Four particles with a nuclear force without exchange: the lowest level of each permutation symmetry

Four particles of equal mass move in the three-dimensional continuum at zero total momentum, with H = Σpᵢ²/2m + Σv(rᵢⱼ) over 6 pairs and v(r) = 145 exp(−(r/0.82)²) − 83 exp(−(r/1.6)²). Units are MeV and fm, with ħ²/m = 41.47. Functions of their positions are sorted by Young diagrams, from the symmetric [4] to the antisymmetric [1,1,1,1]. Bound the bottom E of the spectrum for each diagram with at most four columns (as spin and isospin require of nucleons). Which orderings follow?

Bounds and ranges are rounded outwards (lower ends down, upper ends up). Gaps come from the printed numbers.

Pairs. At zero total momentum H is the sum over pairs of ap² + v with a = 82.94/4 (Hall–Post), so an even pair is above that operator's lowest even level, and an odd pair above its lowest odd one (0 if there is none). These are at least −5.376 and 0. On average, even pairs outnumber odd ones by the diagram's content, Σ(column − row).
Stars. H is also half the sum, over each choice of a central particle, of the others moving independently around it in ap² + v with a = 41.47/3 (Lévy-Leblond). They must fill its levels as if each column of the diagram were one kind of fermion. Let Fₙ be the sum of the lowest n states; labels such as 1p count the levels within a partial wave. A column of length n then contributes [(4 − n)Fₙ + nFₙ₋₁]/2. The lowest states are at or above −8.788 (1s) and 0 (the continuum).
diagram | content | even, odd pairs | pairs: E ≥
[4] | 6 | 6, 0 | −32.26
[3,1] | 2 | 4, 2 | −21.51
[2,2] | 0 | 3, 3 | −16.13
[2,1,1] | −2 | 2, 4 | −10.76
[1,1,1,1] | −6 | 0, 6 | 0
Stars beat pairs for none of these; for [1,1,1,1] they give 2 F₃ ≥ −17.58.

Upper bounds come from one determinant for each column, a product that has exactly that symmetry because the columns fill nested sets of oscillator orbitals, the lowest being exp(−r²/2s), filled in the order x, y, z, xx, xy, xz, yy, …. With Q quanta, their internal kinetic energy is 41.47(Q + 4.5)/2s, and their potential energy is a sum of Talmi integrals Iₖ, the means of v in the densities r²ᵏ exp(−r²/2s). The gap to the best lower bound is relative to the size of the lower bound. Where no s binds, separated particles give 0.
diagram | Q | ⟨V⟩ | s | E ≤ | gap
[4] | 0 | 6I₀ | 1.89 | −27.35 | 15%
[3,1] | 1 | 4I₀ + 2I₁ | 2.23 | −5.99 | 72%
[2,2] | 2 | (11/4)I₀ + (5/2)I₁ + (3/4)I₂ | – | 0 | –
[2,1,1] | 2 | 2I₀ + 4I₁ | – | 0 | –
[1,1,1,1] | 3 | 6I₁ | – | 0 | –

What follows. The bounds order 5 of the 10 pairs of diagrams, through chains of these steps: [4] is below [3,1], [2,2] and [2,1,1]; [3,1] is below [1,1,1,1]. The step from [4] to [3,1] costs between 5.8 and 27.